Weighted clusters for the spin-1/2 ring-exchange model on a six-coordinated tetragonal net, J = (1, 0.3), K = 0.5

Spins 1/2 sit on an infinite six-coordinated tetragonal net. Its 3D cell has four sites (A1 to A4), and A2(−1,1,0) is A2 shifted by (−1,1,0) cells. Each cell's twelve bonds form two symmetry classes:
class 1, J₁ = 1: A1–A2, A1–A2(−1,1,0), A1–A4(1,0,1), A1–A4(0,−1,1), A2–A3(1,0,0), A2–A3(0,−1,0), A3–A4, A3–A4(1,−1,0) (making separate nets)
class 2, J₂ = 0.3: A1–A2(0,1,0), A1–A4(0,0,1), A2–A3, A3–A4(0,−1,0) (making chains)
H = Σ J Sᵢ·Sⱼ + K Σ R counts each bond once, with K = 0.5 and ħ = 1. Each cell has a term R on the rings A1–A2(−1,1,0)–A3(0,1,0)–A2(0,1,0), A1–A2(0,1,0)–A1(0,1,0)–A4(0,0,1), A1–A4(0,0,1)–A3(0,1,1)–A4(1,0,1) and A2–A3(0,−1,0)–A4(0,−1,0)–A3. It is the cyclic permutation of the four spins plus its inverse. Bound the ground-state energy per site, e.

Bounds are rounded outwards (lower ones down, upper ones up). Unless stated otherwise, gaps and percentages come from the printed numbers.

Let c₁, c₂ be the means of ⟨S·S⟩ over each class and r that of ⟨R⟩ over the rings. Then e = 2c₁ + 0.3 c₂ + 0.5 r. One bond has S·S = −3/4, 1/4 at total spin 0, 1, with levels −0.75, 0.25 in class 1; −0.225, 0.075 in class 2. R lies between −2 and 2. Term by term, e ≥ −2 × 0.75 − 0.225 − 1 = −2.7250.

Any state bounds e from above. These repeat a unit along the given cell vectors, perhaps with commuting or disjoint gates on top, so that interval arithmetic can evaluate them on the infinite lattice.
optimized unit | repeated by | e ≤
four unentangled spins | (1,0,0) (0,1,0) (0,0,1) | −0.575 + 10⁻⁶
one 16-site cluster | (2,−1,0) (1,0,1) (0,2,0) | −0.6860
one 16-site cluster joined by four 4-site gates | (2,−1,0) (1,0,1) (0,2,0) | −0.7300

For Anderson's cluster bound, spread one cell's total couplings, 8 for c₁, 1.2 for c₂ and 2 for r, over the matching terms in a cluster, to make an operator W. Averaged over its symmetry copies, ⟨W⟩ = 4e in the ground state, so e ≥ λ/4 for its lowest eigenvalue λ. The weights can be tuned, and other terms added with weights that cancel over equivalent places, since neither changes that average. These are six of 47 clusters tried with tuned weights, each the best trade-off of bound and simplicity in its size range, except V, picked as a weaker contrast:
I, a class-2 bond with four of its ten neighbours: A1, A2(0,1,0), A1(0,1,0), A2(−1,1,0), A3(0,1,0), A4(0,0,1)
II, A1 with four of its six neighbours and three further sites: A1, A2(0,1,0), A4(0,0,1), A1(0,1,0), A2(−1,1,0), A4(1,0,1), A3(0,1,0), A3(0,1,1)
III, A1 with its six neighbours and four further sites: A1, A2(0,1,0), A4(0,0,1), A1(0,1,0), A2, A4(0,−1,1), A1(0,−1,0), A2(−1,1,0), A4(1,0,1), A3(0,1,0), A3(0,1,1)
IV, A1 with its six neighbours and six further sites: A1, A2(0,1,0), A4(0,0,1), A1(0,1,0), A2, A4(0,−1,1), A1(0,−1,0), A2(−1,1,0), A4(1,0,1), A1(1,0,0), A1(−1,0,0), A3(0,1,0), A3(0,1,1)
V, a square with eight of its 16 neighbours and one further site: A1, A2, A1(0,−1,0), A4(0,−1,1), A2(0,1,0), A4(0,0,1), A1(0,1,0), A3, A3(0,0,1), A2(−1,0,0), A4(1,−1,1), A1(1,−1,0), A1(−1,−1,0)
VI, A1 with its six neighbours and seven further sites: A1, A2(0,1,0), A4(0,0,1), A1(0,1,0), A2(−1,1,0), A4(1,0,1), A2, A4(0,−1,1), A1(1,0,0), A1(−1,0,0), A3, A3(0,0,1), A3(0,1,0), A3(0,1,1)

The table has certified lower bounds on e, with the number of free weights in brackets. The gap is from a row's best bound to the best trial state's energy, relative to 0.8550, that state's depth below the infinite-temperature energy 0.125.
cluster | sites | bonds by class | equal weights | tuned weights | added pair terms | added four-site terms | gap | seconds
I | 6 | 4+3 | −1.5851 | −1.5444 (2) | none free | −1.5411 (3) | 95% | <0.1
II | 8 | 6+4 | −1.5102 | −1.3823 (4) | −1.3743 (7) | −1.3531 (25) | 73% | 0.2
III | 11 | 8+6 | −1.4234 | −1.0864 (7) | −1.0672 (13) | −1.0499 (33) | 37% | 1
IV | 13 | 10+8 | −1.4185 | −1.0863 (9) | −1.0627 (24) | not run | 39% | 4
V | 13 | 12+8 | −1.4238 | −1.3548 (10) | −1.3323 (23) | not run | 70% | 2
VI | 14 | 12+8 | −1.3432 | −1.1772 (9) | −1.1154 (29) | not run | 45% | 5
On III, tuned weights close 49% of the gap from −1.4234, added pair terms 2.8% and added four-site terms 2.5%. The 11 sites of III beat the 13 of V by 0.2824.

Number the sites of III from 1 to 11. Each row's terms share its weight evenly.
for | terms | equal weight | mean in a ground state of that W | tuned weight
c₁ | 1–5, 1–6 | 2 | −0.262 | 3.42
c₁ | 1–8, 1–9 | 2 | −0.151 | 5.01
c₁ | 2–4, 3–4 | 2 | −0.481 | 0.02
c₁ | 8–10, 9–11 | 2 | −0.700 | −0.45
c₂ | 1–2, 1–3 | 0.4 | 0.093 | 1.43
c₂ | 2–10, 3–11 | 0.4 | −0.017 | 0.1
c₂ | 5–7, 6–7 | 0.4 | −0.186 | −0.33
r | 1–2–4–3 | 0.5 | −1.073 | 0.11
r | 1–3–11–9, 1–8–10–2 | 1 | −1.101 | 1.15
r | 7–5–1–6 | 0.5 | −1.649 | 0.74
Equal weights let c₁ be −0.700 on 8–10 but −0.151 on the equivalent 1–8. Tuning gives these two terms the weights −0.23 and 2.5, and both means become −0.310 in a mixture of the tuned W's lowest states. For total Sᶻ = 1/2, 3/2, 5/2, 7/2, 9/2, W's lowest levels are −4.3469, −4.3467, −4.3428, −4.3097, −4.3020, and no other sector goes below the least of them. With these rounded weights, interval Cholesky factorization proves W ≥ −4.3470, so e ≥ −1.0868. The table's −1.0864 comes from a separate certificate, with the weights tuned to seven decimals.

That optimum still tells apart operators that the lattice makes equivalent. Added terms equalize the sets (a) and (b) in turn, each the best of up to four tried, using four of the six further free weights.
set | added terms | mean just before its turn | weight
(a) | S·S on 1–10, 1–11 | 0.094 | −0.54
(a) | S·S on 2–3 | 0.013 | −0.08
(a) | S·S on 5–6 | 0.250 | 0.62
(b) | S·S on 1–4 | −0.031 | −0.1
(b) | S·S on 1–7 | 0.009 | 0.24
(b) | S·S on 2–8, 3–9 | −0.040 | −0.14
The ten earlier weights are now 4.54, 4.38, −0.14, −0.78, 1.05, −0.09, 0.24, 0.13, 1.18, 0.69. With this rounding, W ≥ −4.2711, so e ≥ −1.0678, a gain of 0.019. With unrounded weights, the two steps bring 93% and 7% of the gain. The table's −1.0672 comes from a separate certificate, with all 13 free weights tuned to seven decimals.

The best lower bound is the table's entry for III with added four-site terms, whose certificate isn't printed. So −1.0499 ≤ e ≤ −0.7300, which is 0.1550 to 0.4749 below the unentangled state's −0.575. Diagonalizing 20 sites with periods (2,−1,0) (1,2,0) (0,0,1) gives an uncertified −0.9137.
uncertified mean | optimum of cluster III | best trial state | difference × coefficient in e
c₁ | −0.3003 | −0.3021 | −0.0036
c₂ | 0.0088 | −0.1590 | −0.0503
r | −0.9039 | −0.1563 | 0.3738
The last column adds up to 0.3199, which is cluster III's gap.

Retuning cluster IV, without added terms, at other values of K gives these bounds, beside its uncertified means:
K | e ≥ | c₁ | c₂ | r
−0.1 | −0.8130 | −0.36 | −0.25 | 0.23
0.1 | −0.8116 | −0.37 | −0.18 | −0.23
0.3 | −0.9165 | −0.34 | −0.03 | −0.75
0.7 | −1.2823 | −0.28 | −0.03 | −1.03
0.9 | −1.4959 | −0.24 | −0.06 | −1.11
1.3 | −1.9664 | −0.17 | −0.12 | −1.23
Used as a trial state at another K, the original ground state has energy e + (r)(K − 0.5), which can't be below that row's bound. Since e ≤ −0.7300, K = 1.3 gives r ≥ (−1.9664 + 0.7300)/0.8 ≥ −1.546 and K = −0.1 gives r ≤ (−0.8130 + 0.7300)/(−0.6) ≤ 0.139.